Kerr modes with pair creation on two triangles that share a side

The a are boson annihilation operators, with no limit on the numbers n = a†a. Enclose the lowest eigenvalue E₀ of
  (a) H = 2a₁†a₁ − 4a₂†a₂ − 4a₃†a₃ − 8a₄†a₄ + 3a₁†²a₁² + 3a₂†²a₂² + 3a₃†²a₃² + a₄†²a₄² − (2a₁ + 3a₂ + 3a₃ + 6a₄ + 3a₁a₂ + 3a₁a₃ + 4a₂a₃ + 6a₂a₄ + 6a₃a₄ + h.c.)
  (b) H = −2a₁†a₁ − 2a₂†a₂ − 2a₃†a₃ − 2a₄†a₄ + a₁†²a₁² + a₂†²a₂² + a₃†²a₃² + a₄†²a₄² − (3a₁ + 8a₂ + 8a₃ + 3a₄ + a₁a₂ + a₁a₃ + 6a₂a₃ + a₂a₄ + a₃a₄ + h.c.)
  (c) H = −2a₁†a₁ + 4a₂†a₂ − 2a₃†a₃ + 4a₄†a₄ + a₁†²a₁² + a₂†²a₂² + a₃†²a₃² + 2a₄†²a₄² − (2a₁ + 12a₂ + 2a₃ + 12a₄ + a₁a₂ + a₁a₃ + 2a₂a₃ + 2a₂a₄ + 4a₃a₄ + h.c.)
  (d) H = a₂†a₂ + a₃†a₃ + a₁†²a₁² + a₂†²a₂² + a₃†²a₃² + a₄†²a₄² − (4a₁ + 3a₂ + 3a₃ + 6a₄ + 4a₁a₂ + 4a₁a₃ + 6a₂a₃ + a₂a₄ + a₃a₄ + h.c.)

Bounds are rounded outwards (lower ones down, upper ones up). Percentages come from the rounded numbers as printed.

(a) With |A|² = A†A, put each term that changes the n's into a square:
  (1/2)|3a₁ − 2a₂†|² = 2 + (9/2)a₁†a₁ + 2a₂†a₂ − (3a₁a₂ + h.c.)
  (1/2)|3a₁ − 2a₃†|² = 2 + (9/2)a₁†a₁ + 2a₃†a₃ − (3a₁a₃ + h.c.)
  4|a₂ − a₃†|² = 4 + 4a₂†a₂ + 4a₃†a₃ − (4a₂a₃ + h.c.)
  |3a₂ − 2a₄†|² = 4 + 9a₂†a₂ + 4a₄†a₄ − (6a₂a₄ + h.c.)
  |3a₃ − 2a₄†|² = 4 + 9a₃†a₃ + 4a₄†a₄ − (6a₃a₄ + h.c.)
  (1/3)|−3 + 2a₁|² = 3 + (4/3)a₁†a₁ − (2a₁ + h.c.)
  (3/2)|−2 + a₂|² = 6 + (3/2)a₂†a₂ − (3a₂ + h.c.)
  (3/2)|−2 + a₃|² = 6 + (3/2)a₃†a₃ − (3a₃ + h.c.)
  2|−3 + a₄|² = 18 + 2a₄†a₄ − (6a₄ + h.c.)
Since a†²a² = n(n − 1), what is left is −49 and a function of each whole number n:
  3n₁(n₁ − 1) − (25/3)n₁ ≥ −32/3, at n₁ = 2
  3n₂(n₂ − 1) − (41/2)n₂ ≥ −46, at n₂ = 4
  3n₃(n₃ − 1) − (41/2)n₃ ≥ −46, at n₃ = 4
  n₄(n₄ − 1) − 18n₄ ≥ −90, at n₄ = 9
The squares are nonnegative, so adding all this gives E₀ ≥ −725/3 ≥ −241.6667.

For an upper bound, take coherent states with α = (1.2, 1.8, 1.8, 3), which replace each a and a† by its α. Then ⟨H⟩ = 2·1.44 − 4·3.24 − 4·3.24 − 8·9 + 3·2.0736 + 3·10.4976 + 3·10.4976 + 81 − 4·1.2 − 6·1.8 − 6·1.8 − 12·3 − 6·2.16 − 6·2.16 − 8·3.24 − 12·5.4 − 12·5.4 = −188.6736.

Hence −241.6667 ≤ E₀ ≤ −188.6736, a gap of 28% of the trial energy's depth below the vacuum (at 0).

(b) Take
  (1/6)|3a₁ − 2a₂†|² = 2/3 + (3/2)a₁†a₁ + (2/3)a₂†a₂ − (a₁a₂ + h.c.)
  (1/6)|3a₁ − 2a₃†|² = 2/3 + (3/2)a₁†a₁ + (2/3)a₃†a₃ − (a₁a₃ + h.c.)
  6|a₂ − a₃†|² = 6 + 6a₂†a₂ + 6a₃†a₃ − (6a₂a₃ + h.c.)
  (1/6)|2a₂ − 3a₄†|² = 3/2 + (2/3)a₂†a₂ + (3/2)a₄†a₄ − (a₂a₄ + h.c.)
  |a₃ − a₄†|² = 1 + a₃†a₃ + a₄†a₄ − (a₃a₄ + h.c.)
  (3/2)|−2 + a₁|² = 6 + (3/2)a₁†a₁ − (3a₁ + h.c.)
  (4/5)|−5 + 2a₂|² = 20 + (16/5)a₂†a₂ − (8a₂ + h.c.)
  (4/5)|−5 + 2a₃|² = 20 + (16/5)a₃†a₃ − (8a₃ + h.c.)
  (3/2)|−2 + a₄|² = 6 + (3/2)a₄†a₄ − (3a₄ + h.c.)
What is left is −371/6 and
  n₁(n₁ − 1) − (13/2)n₁ ≥ −14, at n₁ = 4
  n₂(n₂ − 1) − (188/15)n₂ ≥ −686/15, at n₂ = 7
  n₃(n₃ − 1) − (193/15)n₃ ≥ −721/15, at n₃ = 7
  n₄(n₄ − 1) − 6n₄ ≥ −12, at n₄ = 3
So E₀ ≥ −5449/30 ≥ −181.6334.

For an upper bound, take coherent states with α = (2, 2.5, 2.5, 2). Then ⟨H⟩ = −2·4 − 2·6.25 − 2·6.25 − 2·4 + 16 + 39.0625 + 39.0625 + 16 − 6·2 − 16·2.5 − 16·2.5 − 6·2 − 2·5 − 2·5 − 12·6.25 − 2·5 − 2·5 = −149.875.

Hence −181.6334 ≤ E₀ ≤ −149.875, a gap of 21% of the trial energy's depth below the vacuum (at 0).

(c) Take
  (1/6)|3a₁ − 2a₂†|² = 2/3 + (3/2)a₁†a₁ + (2/3)a₂†a₂ − (a₁a₂ + h.c.)
  (1/6)|3a₁ − 2a₃†|² = 2/3 + (3/2)a₁†a₁ + (2/3)a₃†a₃ − (a₁a₃ + h.c.)
  (1/6)|4a₂ − 3a₃†|² = 3/2 + (8/3)a₂†a₂ + (3/2)a₃†a₃ − (2a₂a₃ + h.c.)
  2|a₂ − a₄†|² = 2 + 2a₂†a₂ + 2a₄†a₄ − (2a₂a₄ + h.c.)
  4|a₃ − a₄†|² = 4 + 4a₃†a₃ + 4a₄†a₄ − (4a₃a₄ + h.c.)
  |−2 + a₁|² = 4 + a₁†a₁ − (2a₁ + h.c.)
  6|−2 + a₂|² = 24 + 6a₂†a₂ − (12a₂ + h.c.)
  |−2 + a₃|² = 4 + a₃†a₃ − (2a₃ + h.c.)
  (4/5)|−5 + 3a₄|² = 20 + (36/5)a₄†a₄ − (12a₄ + h.c.)
What is left is −365/6 and
  n₁(n₁ − 1) − 6n₁ ≥ −12, at n₁ = 3
  n₂(n₂ − 1) − (22/3)n₂ ≥ −52/3, at n₂ = 4
  n₃(n₃ − 1) − (55/6)n₃ ≥ −155/6, at n₃ = 5
  2n₄(n₄ − 1) − (46/5)n₄ ≥ −78/5, at n₄ = 3
So E₀ ≥ −658/5 = −131.6.

For an upper bound, take coherent states with α = (1.5, 2, 2, 1.5). Then ⟨H⟩ = −2·2.25 + 4·4 − 2·4 + 4·2.25 + 5.0625 + 16 + 16 + 2·5.0625 − 4·1.5 − 24·2 − 4·2 − 24·1.5 − 2·3 − 2·3 − 4·4 − 4·3 − 8·3 = −102.3125.

Hence −131.6 ≤ E₀ ≤ −102.3125, a gap of 29% of the trial energy's depth below the vacuum (at 0).

(d) Take
  4|a₁ − a₂†|² = 4 + 4a₁†a₁ + 4a₂†a₂ − (4a₁a₂ + h.c.)
  4|a₁ − a₃†|² = 4 + 4a₁†a₁ + 4a₃†a₃ − (4a₁a₃ + h.c.)
  6|a₂ − a₃†|² = 6 + 6a₂†a₂ + 6a₃†a₃ − (6a₂a₃ + h.c.)
  |a₂ − a₄†|² = 1 + a₂†a₂ + a₄†a₄ − (a₂a₄ + h.c.)
  |a₃ − a₄†|² = 1 + a₃†a₃ + a₄†a₄ − (a₃a₄ + h.c.)
  2|−2 + a₁|² = 8 + 2a₁†a₁ − (4a₁ + h.c.)
  (3/10)|−5 + 2a₂|² = 15/2 + (6/5)a₂†a₂ − (3a₂ + h.c.)
  (3/10)|−5 + 2a₃|² = 15/2 + (6/5)a₃†a₃ − (3a₃ + h.c.)
  3|−2 + a₄|² = 12 + 3a₄†a₄ − (6a₄ + h.c.)
What is left is −51 and
  n₁(n₁ − 1) − 10n₁ ≥ −30, at n₁ = 5
  n₂(n₂ − 1) − (56/5)n₂ ≥ −186/5, at n₂ = 6
  n₃(n₃ − 1) − (56/5)n₃ ≥ −186/5, at n₃ = 6
  n₄(n₄ − 1) − 5n₄ ≥ −9, at n₄ = 3
So E₀ ≥ −822/5 = −164.4.

For an upper bound, take coherent states with α = (2.2, 2.4, 2.4, 1.8). Then ⟨H⟩ = 5.76 + 5.76 + 23.4256 + 33.1776 + 33.1776 + 10.4976 − 8·2.2 − 6·2.4 − 6·2.4 − 12·1.8 − 8·5.28 − 8·5.28 − 12·5.76 − 2·4.32 − 2·4.32 = −127.0816.

Hence −164.4 ≤ E₀ ≤ −127.0816, a gap of 29% of the trial energy's depth below the vacuum (at 0).